The best order of 5 unequal screened charges in a linear harmonic trap

5 classical particles move on the x axis: 1 of kind A (charge q = 2, trap energy x²), 1 of kind B (charge q = 3, trap energy 1.5x²), 2 of kind C (charge q = 6, trap energy 3x²) and 1 of kind D (charge q = 9, trap energy 4.5x²). A pair at distance r adds qq′ exp(−r)/r. Find the order in the ground state, and enclose its energy E₀.

Bounds, including the cost of other orders, are rounded outwards (lower ones down, upper ones up), and the closest rival's energy down and its slack up. Percentages come from the printed bounds.

Clusters first. Write each trap energy as kx²/2. The k total 26, so Lagrange's identity bounds the trap energy below by Σ_pairs kk′r²/52, and each pair can be minimized alone.
pair | number | energy | best r | minimum
AB | 1 | (3/26)r² + 6 exp(−r)/r | 2.13 | 0.8582
AC | 2 | (3/13)r² + 12 exp(−r)/r | 2.13 | 1.7165
AD | 1 | (9/26)r² + 18 exp(−r)/r | 2.13 | 2.5747
BC | 2 | (9/26)r² + 18 exp(−r)/r | 2.13 | 2.5747
BD | 1 | (27/52)r² + 27 exp(−r)/r | 2.13 | 3.8621
CC | 1 | (9/13)r² + 36 exp(−r)/r | 2.13 | 5.1494
CD | 2 | (27/26)r² + 54 exp(−r)/r | 2.13 | 7.7242
So E₀ ≥ 36.47. The sum of a triple's three such pair energies has the minimum (certified as below) ACB 6.135 (×2), ADB 8.353 (×1), ACC 10.362 (×1), ADC 13.972 (×2), BCC 12.862 (×1), BDC 17.010 (×2), CDC 25.871 (×1). Each pair lies in 3 triples, and dividing the total by 3 gives E₀ ≥ 43.89. The 5 clusters of 4, divided by 3, give 50.94.

In a fixed order each pair energy is convex in x′ − x, so it lies above its tangent at trial positions, a constant force qq′ e⁻ʳ(1 + r)/r². The particles then decouple. With G the net force on one from the others, minimizing kx²/2 − Gx gives E ≥ E_trial − Σ (kx − G)²/(2k) for that whole order. Take ACDCB at −2.83, −1.59, −0.1, 1.37, 2.64. For each later particle, a row gives the distance, the pair energy and the force on that particle.
A₁ | 1.24, 2.80049, 5.059 | 2.73, 0.43002, 0.588 | 4.2, 0.04284, 0.053 | 5.47, 0.00462, 0.005
C₂ | 1.49, 8.16787, 13.65 | 2.96, 0.63023, 0.843 | 4.23, 0.06193, 0.077
D₃ | 1.47, 8.44624, 14.192 | 2.74, 0.63628, 0.868
C₄ | 1.27, 3.98029, 7.114
particle | G | kx | slack
A₁ | −5.705 | −5.66 | 0.00051
C₂ | −9.511 | −9.54 | 7.0×10⁻⁵
D₃ | −0.822 | −0.9 | 0.00034
C₄ | 7.974 | 8.22 | 0.0050
B₅ | 8.064 | 7.92 | 0.0035
The rows' pair energies sum to 3.27797 + 8.86003 + 9.08252 + 3.98029, and the trap adds 31.72330. The minimum for ACDCB is therefore in [56.9146, 56.9242].

trial for ACDCB | lower | upper | gap/E₀
equal spacing 1.4 from −2.9, matched to the equilibrium | 52.8 | 57.4 | 8.1%
equilibrium rounded to 0.1 | 55.9 | 57.1 | 2.1%
equilibrium rounded to 0.01 | 56.9146 | 56.9242 | 0.017%
equilibrium rounded to 0.001 | 56.923221 | 56.923248 | 4.7×10⁻⁵%
Measured from the final upper bound, the cluster bounds leave 36%, 23% and 11%.

The closest rival, ACCDB, taken at −2.88, −1.64, −0.33, 1.1, 2.57, has the unbalanced forces 0.078, 0.008, −0.249, 0.203, −0.071, so it can't go below its energy less its slack, 57.651 − 0.010 = 57.641. Certifying all 30 orders (up to reflection) at their equilibria, in interval arithmetic, took 0.04 s. The table has the lowest 14 and the highest two.
rank | order | spacings | E, at least
1 | ACDCB | 1.24, 1.49, 1.47, 1.28 | 56.923245
2 | ACCDB | 1.23, 1.31, 1.43, 1.47 | 57.650
3 | ADCCB | 1.43, 1.44, 1.28, 1.27 | 57.98
4 | ABDCC | 0.98, 1.31, 1.43, 1.38 | 58.12
5 | ABCDC | 0.97, 1.13, 1.43, 1.57 | 58.13
6 | BADCC | 0.91, 1.18, 1.43, 1.38 | 58.60
7 | ACDBC | 1.24, 1.48, 1.20, 1.13 | 58.64
8 | BACDC | 0.89, 1.01, 1.43, 1.57 | 58.64
9 | BCDAC | 1.28, 1.46, 1.11, 1.02 | 58.85
10 | ACBDC | 1.23, 1.06, 1.18, 1.56 | 59.09
11 | BCADC | 1.26, 0.94, 1.07, 1.56 | 59.41
12 | BDCAC | 1.46, 1.42, 0.94, 1.00 | 59.73
13 | ADCBC | 1.43, 1.43, 1.04, 1.11 | 59.83
14 | ABCCD | 0.97, 1.12, 1.25, 1.47 | 60.06
29 | CCBAD | 1.35, 0.99, 0.70, 1.08 | 63.80
30 | CCABD | 1.35, 0.89, 0.70, 1.19 | 63.90
The first equilibrium's energy is at most 56.923246. So 56.923245 ≤ E₀ ≤ 56.923246, and the ground state is ACDCB. Any inequivalent order costs at least 0.72 more, about 1.3% of E₀.